A wire network of nine cells at flux 1/10 per square

· · 1 · ·
· 2 2 3 ·
· 4 2 · ·
5 6 6 7 8
· · 9 · ·

Equal digits mark the unit squares of one cell, and thin wires follow the cells' outlines. With f = 1/10 flux quanta per square, bound the lowest eigenvalue λ of (−i d/ds − a)², where a is the vector potential along a wire and junctions are Kirchhoff. In a superconductor, λ sets the Little–Parks shift of Tc.

Bounds are rounded outwards (lower ones down, upper ones up). Percentages come from the printed bounds.

From the picture's lower left corner, the junctions are at A(2, 4), B(3, 4), C(1, 3), D(3, 3), E(1, 2), F(2, 2), G(3, 2), H(4, 2), I(1, 1), J(2, 1), K(3, 1), L(4, 1). A ring of length P whose flux is δ from an integer costs at least (2πδ/P)². Share out each wire's kinetic energy among rings:

cells enclosed | wires | P | flux | level | share | share×level ≥
1 | AB AB′ | 4 | 1/10 | π²/400 | 3/5 | 0.0148
3 | BD BD′ | 4 | 1/10 | π²/400 | 3/5 | 0.0148
4 | CE CF EF | 4 | 1/10 | π²/400 | 1/2 | 0.0123
5 | EI EI′ | 4 | 1/10 | π²/400 | 2/5 | 0.0098
7 | GH GK HL KL | 4 | 1/10 | π²/400 | 1/10 | 0.0024
8 | HL HL′ | 4 | 1/10 | π²/400 | 1/2 | 0.0123
9 | JK JK′ | 4 | 1/10 | π²/400 | 2/5 | 0.0098
7, 8 | GH GK HL′ KL | 6 | 1/5 | π²/225 | 3/10 | 0.0131
1, 2, 3 | AB′ AC BD′ CF DG FG | 12 | 1/2 | π²/144 | 2/5 | 0.0274
2, 4, 6 | AB AC BD CE DG EI GK IJ JK | 10 | 3/5 | 4π²/625 | 2/5 | 0.0252
5, 6, 7, 8 | EF EI′ FG GH HL′ IJ JK KL | 12 | 1/2 | π²/144 | 1/10 | 0.0068
5, 6, 7, 9 | EF EI′ FG GH HL IJ JK′ KL | 12 | 1/2 | π²/144 | 3/10 | 0.0205
6, 7, 8, 9 | EF EI FG GH HL′ IJ JK′ KL | 12 | 1/2 | π²/144 | 1/10 | 0.0068
4, 5, 6, 7, 9 | CE CF EI′ FG GH HL IJ JK′ KL | 14 | 3/5 | 4π²/1225 | 1/10 | 0.0032

No wire's shares may exceed 1 in all, and each wire collects share×level from every ring through it. The phase θ is for later.

wire | cells beside it | ℓ | θ = 2πf∫x dy | share used | cost per probability
AB | 1, 2 | 1 | 0 | 1 | 0.0148 + 0.0252 = 0.0400
AB′ | 1 | 3 | −π/5 | 1 | 0.0148 + 0.0274 = 0.0422
AC | 2 | 2 | −π/5 | 4/5 | 0.0274 + 0.0252 = 0.0526
BD | 2, 3 | 1 | −3π/5 | 1 | 0.0148 + 0.0252 = 0.0400
BD′ | 3 | 3 | −4π/5 | 1 | 0.0148 + 0.0274 = 0.0422
CE | 4 | 1 | −π/5 | 1 | 0.0123 + 0.0252 + 0.0032 = 0.0407
CF | 2, 4 | 2 | −2π/5 | 1 | 0.0123 + 0.0274 + 0.0032 = 0.0429
DG | 2 | 1 | −3π/5 | 4/5 | 0.0274 + 0.0252 = 0.0526
EF | 4, 6 | 1 | 0 | 1 | 0.0123 + 0.0068 + 0.0205 + 0.0068 = 0.0464
EI | 5, 6 | 1 | −π/5 | 9/10 | 0.0098 + 0.0252 + 0.0068 = 0.0418
EI′ | 5 | 3 | 0 | 9/10 | 0.0098 + 0.0068 + 0.0205 + 0.0032 = 0.0403
FG | 2, 6 | 1 | 0 | 1 | 0.0274 + 0.0068 + 0.0205 + 0.0068 + 0.0032 = 0.0647
GH | 7 | 1 | 0 | 1 | 0.0024 + 0.0131 + 0.0068 + 0.0205 + 0.0068 + 0.0032 = 0.0528
GK | 6, 7 | 1 | −3π/5 | 4/5 | 0.0024 + 0.0131 + 0.0252 = 0.0407
HL | 7, 8 | 1 | −4π/5 | 1 | 0.0024 + 0.0123 + 0.0205 + 0.0032 = 0.0384
HL′ | 8 | 3 | −π | 1 | 0.0123 + 0.0131 + 0.0068 + 0.0068 = 0.0390
IJ | 6 | 1 | 0 | 1 | 0.0252 + 0.0068 + 0.0205 + 0.0068 + 0.0032 = 0.0625
JK | 6, 9 | 1 | 0 | 9/10 | 0.0098 + 0.0252 + 0.0068 = 0.0418
JK′ | 9 | 3 | π/5 | 9/10 | 0.0098 + 0.0205 + 0.0068 + 0.0032 = 0.0403
KL | 7 | 1 | 0 | 1 | 0.0024 + 0.0131 + 0.0068 + 0.0205 + 0.0068 + 0.0032 = 0.0528

The cheapest wire bounds the whole, so λ ≥ 0.0384, set by HL. From above, London's trial state has constant modulus. If its phase winds (0, 0, 0, 0, 0, 0, 0, 0, 0) times around the cells, its loop currents 2πj obey Kirchhoff's equations, with lengths as resistances and winding − flux as the source:

4j₁ − j₂ = −1/10
−j₁ + 8j₂ − j₃ − 2j₄ − j₆ = −3/10
−j₂ + 4j₃ = −1/10
−2j₂ + 4j₄ − j₆ = −1/10
4j₅ − j₆ = −1/10
−j₂ − j₄ − j₅ + 6j₆ − j₇ − j₉ = −1/5
−j₆ + 4j₇ − j₈ = −1/10
−j₇ + 4j₈ = −1/10
−j₆ + 4j₉ = −1/10

Thus j ≈ (−0.045369, −0.081476, −0.045369, −0.087338, −0.046599, −0.086398, −0.056373, −0.039093, −0.046599), and Σj×(right side) ≈ 0.078396. Times 4π², over the total length 32, this gives λ ≤ 0.09672. The windings (0, 1, 0, 0, 0, 0, 0, 0, 0) give the next-lowest value, 0.09966.

Solving on each wire gives an exact count. The levels below k² number Σ⌊kℓ/π⌋ plus the negative pivots of the Hermitian matrix with diagonal Σ cot kℓ and off-diagonals −Σexp(iθ)/sin kℓ.

Here every kℓ is below π, so only the pivots count.

k | pivots, A to L | count
0.2838 | 5.87, 4.83, 5.51, 2.75, 8.53, 5.06, 7.46, 6.02, 3.58, 4.17, 4.62, 0.00014 | 0
0.2839 | 5.87, 4.83, 5.51, 2.75, 8.52, 5.06, 7.45, 6.02, 3.58, 4.17, 4.61, −0.0038 | 1

The count gives 0.080542 ≤ λ ≤ 0.080600. The rings reach 48% of that upper bound, and London's exceeds it by 20%.

The three methods at this and other fields:

flux f | rings' bound, best shares | λ | London's bound | windings
1/16 | 0.0203 | 0.0370 to 0.0371 | 0.0378 | (0, 0, 0, 0, 0, 0, 0, 0, 0)
1/10 | 0.0403 | 0.080542 to 0.080600 | 0.0968 | (0, 0, 0, 0, 0, 0, 0, 0, 0)
1/8 | 0.0500 | 0.0897 to 0.0898 | 0.104 | (0, 1, 0, 0, 0, 0, 0, 0, 0)
3/16 | 0.0639 | 0.129 to 0.130 | 0.157 | (0, 1, 0, 0, 0, 1, 0, 0, 0)
1/4 | 0.0701 | 0.151 to 0.152 | 0.162 | (0, 1, 0, 0, 0, 1, 0, 0, 0)
3/8 | 0.0742 | 0.323 to 0.324 | 0.381 | (0, 2, 0, 0, 0, 1, 0, 0, 0)
1/2 | 0.111 | 0.413 to 0.414 | 0.510 | (0, 2, 0, 0, 0, 1, 1, 0, 1)